Moment hierarchy for the transverse-field Ising ferromagnet on the pendant-spin tungsten carbide net, J = (−1, −1), h = 4

Spins 1/2 with Pauli matrices X, Y, Z sit on the infinite tungsten carbide net with one extra site hanging from every site. Its 3D cell has four sites (A1, A2, B1, B2), and A2(−1,0,0) is A2 shifted by (−1,0,0) cells. Each cell's eight bonds form two symmetry classes:
class 1, J₁ = −1: A1–A2, A1–A2(−1,0,0), A1–A2(0,1,0), A1–A2(0,0,1), A1–A2(−1,0,1), A1–A2(0,1,1) (making a connected net)
class 2, J₂ = −1: A1–B1, A2–B2 (to the pendant sites, making dimers)
H = Σ J ZᵢZⱼ − h Σ Xᵢ counts each bond once, with h = 4. Bound the ground-state energy per site, e.

Bounds and proved ranges are rounded outwards (lower ends down, upper ends up). Gaps and percentages come from the printed numbers.

Let z₁, z₂ be the means of ⟨ZZ⟩ over each class and x(A), x(B) those of ⟨X⟩ over each letter's sites. Then e = −1.5 z₁ − 0.5 z₂ − 2x(A) − 2x(B). Squares give a first bound. Products are symmetrized, so that anticommuting strings cancel, and a string outside H is bounded by ±1.
Call A1 site 0 and A2, A2(−1,0,0), A2(0,1,0), A2(0,0,1), A2(−1,0,1), A2(0,1,1), B1 sites 1 to 7, with T₁ = Z₀Z₁+Z₀Z₂+Z₀Z₃+Z₀Z₄+Z₀Z₅+Z₀Z₆, T₂ = Z₀Z₇ and T₃ = X₀. For V = −1.25 + 0.13 T₁ + T₃,
  0 ≤ V² = 1.5625 − 0.325 T₁ − 2.5 T₃ + 0.0169 T₁² + 0.26 T₁T₃ + T₃².
On average T₁ = 6z₁, T₃ = x(A), T₁² ≤ 36, T₁T₃ = 0 and T₃² = 1, so −1.95 z₁ − 2.5 x(A) ≥ −3.1709.
Call B1 site 0 and A1 site 1, with T₁ = Z₀Z₁ and T₂ = X₀. For V = −1.03 + 0.25 T₁ + T₂,
  0 ≤ V² = 1.0609 − 0.515 T₁ − 2.06 T₂ + 0.0625 T₁² + 0.5 T₁T₂ + T₂².
On average T₁ = z₂, T₂ = x(B), T₁² = 1, T₁T₂ = 0 and T₂² = 1, so −0.515 z₂ − 2.06 x(B) ≥ −2.1234.
Multiplying by 10/13 and 0.9709 and adding gives e ≥ −4.50077 + R, with the remainder R = 0.00002 z₂ − 0.07693 x(A) + 0.00006 x(B) (rounded away from zero). Since z₂ ≥ −1, x(A) ≤ 1 and x(B) ≥ −1, R ≥ −0.07701. So e ≥ −4.5778.

Any state bounds e from above. These repeat a unit along the given cell vectors, perhaps with commuting or disjoint gates on top, so that interval arithmetic can evaluate them on the infinite lattice.
optimized unit | repeated by | e ≤
four unentangled spins | (1,0,0) (0,1,0) (0,0,1) | −4.2021
four spins with 8 commuting gates exp(−iθSᶻSᶻ), one a bond, in local axes | (1,0,0) (0,1,0) (0,0,1) | −4.2253
one 16-site cluster | (2,2,0) (1,0,1) (0,1,1) | −4.2183
one 16-site cluster joined by two 4-site gates | (1,0,1) (1,0,−1) (0,2,0) | −4.2233

The matrix ⟨P†Q⟩ over any list of operators is positive semidefinite in every state. A ground state averaged over symmetries keeps its energy, so entries can be equated under translations and 24 point operations, and many vanish or coincide by spin symmetries and time reversal. Optimizing over the remaining entries, or moments, is a semidefinite program, whose dual certificate is verified in interval arithmetic. Lists are centred on A1 and B1, with 1 included, and reach is the sum of an operator's sites' distances from the centre, in bonds. For example, with A1, A2, B1, A2(−1,0,0) as sites 0 to 3, the matrix's real part includes
P \ Q | Z₀ | Z₁ | Z₂ | Z₃ | iY₀
Z₀ | 1 | z₁ | z₂ | z₁ | x(A)
Z₁ | z₁ | 1 | ⟨Z₁Z₂⟩ | ⟨Z₁Z₃⟩ | 0
Z₂ | z₂ | ⟨Z₁Z₂⟩ | 1 | ⟨Z₁Z₂⟩ | 0
Z₃ | z₁ | ⟨Z₁Z₃⟩ | ⟨Z₁Z₂⟩ | 1 | 0
iY₀ | x(A) | 0 | 0 | 0 | 1

rung | operators added (how many at each centre) | moments | e ≥ | relative gap to −4.2253 | uncertified z₁, z₂, x(A), x(B) | seconds
1 | X, Y, Z to reach 1 (24+6); H's own bond strings to reach 1 (7+1) | 25 | −4.3136 | 2.1% | 0.54, 0.20, 0.72, 0.98 | <0.1
2 | X, Y, Z to reach 3 (288+102); H's own bond strings to reach 5 (153+43) | 664 | −4.2543 | 0.69% | 0.55, 0.20, 0.69, 0.98 | 3
3 | other Pauli strings on bonds to reach 1 (56+8) | 1101 | −4.2374 | 0.29% | 0.54, 0.18, 0.69, 0.98 | 4
4 | other Pauli strings on bonds to reach 3 (344+56) | 2281 | −4.2330 | 0.18% | 0.53, 0.18, 0.69, 0.98 | 17

Starting from rung 3's −4.2374, each group of operators is either dropped or extended by one shell, and the extensions' gains were used to choose rung 4:
operators | e ≥ if dropped | next reach (how many) | moments | e ≥ if extended
X, Y, Z | −4.2869 | 4 (636+288) | 1887 | −4.2354
H's own bond strings | −4.2375 | not run | – | –
other Pauli strings on bonds | −4.2543 | 3 (344+56) | 2281 | −4.2330
Dropping X, Y, Z costs most, 0.0495 or 409% of that rung's gap. Of the extensions that were run, that of other Pauli strings on bonds gains most, 0.0044 or 36% of that rung's gap.

Rung 4 raises the −4.5778 worked out above to −4.2330, with a separate certificate that isn't printed. So −4.2330 ≤ e ≤ −4.2253, which is 0.0232 to 0.0309 below the unentangled state's −4.2021. Quantum Monte Carlo on 864 sites at temperature 1/10 gives an uncertified −4.2263 ± 0.0011. Minimizing and maximizing a mean under rung 3 and e ≤ −4.2253 bounds it too.
symmetry-averaged mean | rung 4, uncertified | best trial state | proved range
z₁ | 0.534 | 0.546 | 0.404 to 0.652
z₂ | 0.177 | 0.174 | 0.086 to 0.269
x(A) | 0.690 | 0.677 | not run
x(B) | 0.982 | 0.982 | 0.956 to 0.997
ZZ on A1–A1(1,0,0) (2 steps) | 0.511 | not run | 0.360 to 0.641
ZZ on A1–A1(0,0,1) (2 steps) | 0.514 | not run | 0.361 to 0.647
ZZ on A1–A2(1,1,0) (3 steps) | 0.507 | not run | 0.346 to 0.638
ZZ on A1–B1(1,0,0) (3 steps) | 0.124 | not run | not run
ZZ on A1–B2(1,1,0) (4 steps) | 0.123 | not run | not run

At other values of h, rung 3 and a state with commuting gates, its repeating unit and angles chosen afresh for each row, give these bounds, beside the rung's uncertified means:
h | e ≥ | e ≤ | relative gap | z₁ | z₂ | x(A) | x(B) | ZZ on A1–A1(1,0,0)
1 | −2.2450 | −2.2448 | 0.0089% | 0.98 | 0.70 | 0.15 | 0.71 | 0.98
2 | −2.7783 | −2.7763 | 0.072% | 0.90 | 0.42 | 0.32 | 0.90 | 0.89
3 | −3.4531 | −3.4470 | 0.18% | 0.75 | 0.27 | 0.50 | 0.96 | 0.74
5 | −5.1236 | −5.1069 | 0.33% | 0.26 | 0.12 | 0.88 | 0.99 | 0.21
6 | −6.0895 | −6.0810 | 0.14% | 0.11 | 0.09 | 0.97 | 1.00 | 0.04
8 | −8.0645 | −8.0615 | 0.037% | 0.07 | 0.06 | 0.98 | 1.00 | 0.01